Casimir bounds for a Heisenberg magnet on an infinite decorated chain of three sites per cell

Site i has spin sᵢ and spin vector Sᵢ (ħ = 1). H is the sum of h over all shifts of the site numbers by multiples of 3. Enclose the ground-state energy per cell, e₀, for
  (a) h = 3S₁·S₂ + 4S₁·S₃ + 3S₁·S₄ + 3S₃·S₆, with all spins 1/2
  (b) h = 2S₁·S₂ + 2S₁·S₃ + 3S₁·S₄ + 3S₃·S₆, with all spins 3/2
  (c) h = S₁·S₂ + S₁·S₃ + S₁·S₄ + S₃·S₆, with spin 5/2 on sites 1 and 3; 1/2 on site 2
  (d) h = 2S₁·S₂ + 2S₁·S₃ + S₁·S₄ + 2S₃·S₆, with all spins 3/2

Bounds are rounded outwards (lower ones down, upper ones up). Percentages come from the rounded numbers as printed.

(a) Giving each term its own lowest eigenvalue, e₀ ≥ −39/4. Larger blocks can do better, and the addition of angular momenta solves some of them. Translates of a term count as the same term.

If the spins of two groups of sites add up to p ≥ q, the scalar product of their spin vectors is at least −q(p + 1). Allowing stars (a site with some of its neighbours), write h as the sum of the left sides in
  (1/2)S₁·S₂ ≥ −(1/2)·(1/2)·(3/2) = −3/8
  S₁·(S₂ + S₃) ≥ −(1/2)·2 = −1
  (3/2)S₄·(S₁ + S₅ + S₆ + S₇) ≥ −(3/2)·(1/2)·3 = −9/4
  (3/2)S₆·(S₃ + S₄ + S₉) ≥ −(3/2)·(1/2)·(5/2) = −15/8
The shared terms add up: 1/2 + 1 + 3/2 = 3 for S₁·S₂; 1 + 3/2 + 3/2 = 4 for S₁·S₃; (3/2)·2 = 3 for S₁·S₄, S₃·S₆. So e₀ ≥ −11/2 = −5.5. Allowing bipartite blocks (two groups with every bond between them) gains nothing.

For an upper bound, take the state, repeated every six sites, with
  S₅ + S₆ + S₇ (spin 3/2) and S₄ + S₈ + S₉ (spin 3/2) coupled to spin 0, with scalar product −15/4
In a group of sites at its largest spin p, Sᵢ acts as sᵢ/p times the group's spin, and an inner bond gives sᵢsⱼ. A bond between separate factors of the state gives ⟨Sᵢᶻ⟩⟨Sⱼᶻ⟩. Two cells give e₀ ≤ [3·(−5/12) + 4·(−5/12) + 3·(−5/12) + 4·(−5/12) + 3·(−5/12) + 3·(−5/12)]/2 = −25/6 ≤ −4.1666.

Hence −5.5 ≤ e₀ ≤ −4.1666, a gap of 32% of the trial energy's depth below the spectrum's mean (at 0). A ring of 12 sites gives −4.889 (uncertified).

(b) Term by term, e₀ ≥ −75/2.

Allowing stars, write h as the sum of the left sides in
  (1/2)S₁·S₂ ≥ −(1/2)·(3/2)·(5/2) = −15/8
  (3/2)S₄·(S₁ + S₅ + S₆ + S₇) ≥ −(3/2)·(3/2)·7 = −63/4
  S₆·(S₃ + S₉) ≥ −(3/2)·4 = −6
  (1/2)S₆·(S₃ + S₄ + S₉) ≥ −(1/2)·(3/2)·(11/2) = −33/8
Here 1/2 + 3/2 = 2 for S₁·S₂; (3/2)·2 = 3 for S₁·S₄; 3/2 + 1/2 = 2 for S₁·S₃; 1·2 + (1/2)·2 = 3 for S₃·S₆. So e₀ ≥ −111/4 = −27.75. Allowing bipartite blocks gains nothing.

For an upper bound, take the state, repeated every six sites, with
  S₁ᶻ = S₅ᶻ = S₆ᶻ = −3/2, S₂ᶻ = S₃ᶻ = S₄ᶻ = 3/2
Two cells give e₀ ≤ [2·(−3/2)·(3/2) + 2·(−3/2)·(3/2) + 3·(−3/2)·(3/2) + 3·(3/2)·(−3/2) + 2·(3/2)·(−3/2) + 2·(3/2)·(−3/2) + 3·(3/2)·(−3/2) + 3·(−3/2)·(3/2)]/2 = −45/2 = −22.5.

Hence −27.75 ≤ e₀ ≤ −22.5, a gap of 23% of the trial energy's depth below the spectrum's mean (at 0).

(c) Term by term, e₀ ≥ −28.

Allowing stars, write h as the sum of the left sides in
  (1/2)S₁·S₂ ≥ −(1/2)·(1/2)·(7/2) = −7/8
  (1/2)S₄·(S₁ + S₅ + S₆ + S₇) ≥ −(1/2)·(5/2)·9 = −45/4
  (1/2)S₆·(S₃ + S₄ + S₉) ≥ −(1/2)·(5/2)·(17/2) = −85/8
Here 1/2 + 1/2 = 1 for S₁·S₂, S₁·S₃; (1/2)·2 = 1 for S₁·S₄, S₃·S₆. So e₀ ≥ −91/4 = −22.75. Allowing bipartite blocks gains nothing.

For an upper bound, take the state, repeated every six sites, with
  S₁ᶻ = S₆ᶻ = 5/2, S₂ᶻ = −1/2, S₃ᶻ = S₄ᶻ = −5/2, S₅ᶻ = 1/2
Two cells give e₀ ≤ [(5/2)·(−1/2) + (5/2)·(−5/2) + (5/2)·(−5/2) + (−5/2)·(5/2) + (−5/2)·(1/2) + (−5/2)·(5/2) + (−5/2)·(5/2) + (5/2)·(−5/2)]/2 = −20.

Hence −22.75 ≤ e₀ ≤ −20, a gap of 14% of the trial energy's depth below the spectrum's mean (at 0).

(d) Term by term, e₀ ≥ −105/4.

Allowing stars, write h as the sum of the left sides in
  S₁·S₂ ≥ −(3/2)·(5/2) = −15/4
  (1/2)S₁·(S₂ + S₃) ≥ −(1/2)·(3/2)·4 = −3
  (1/2)S₄·(S₁ + S₅ + S₆ + S₇) ≥ −(1/2)·(3/2)·7 = −21/4
  S₆·(S₃ + S₄ + S₉) ≥ −(3/2)·(11/2) = −33/4
Here 1 + 1/2 + 1/2 = 2 for S₁·S₂; 1/2 + 1/2 + 1 = 2 for S₁·S₃; (1/2)·2 = 1 for S₁·S₄; 1·2 = 2 for S₃·S₆. So e₀ ≥ −81/4 = −20.25. Allowing bipartite blocks gains nothing.

For an upper bound, take the state, repeated every six sites, with
  S₂ + S₃ + S₄ (spin 9/2) and S₁ coupled to spin 3 down, with scalar product −33/4 and ⟨S₁ᶻ⟩ = 9/8, ⟨S₂ᶻ⟩ = ⟨S₃ᶻ⟩ = ⟨S₄ᶻ⟩ = −11/8
  S₅ᶻ = S₆ᶻ = 3/2
The moments follow from a rule: if spins p and q are coupled to total spin S with Sᶻ = S, the first has the mean z component [S(S+1) + p(p+1) − q(q+1)]/(2S + 2). Two cells give e₀ ≤ [2·(−11/4) + 2·(−11/4) − 11/4 + 2·(−11/8)·(3/2) + 2·(−11/8)·(3/2) + 2·(−11/8)·(3/2) + (−11/8)·(9/8) + 2·(3/2)·(−11/8)]/2 = −2035/128 ≤ −15.8984.

Hence −20.25 ≤ e₀ ≤ −15.8984, a gap of 27% of the trial energy's depth below the spectrum's mean (at 0).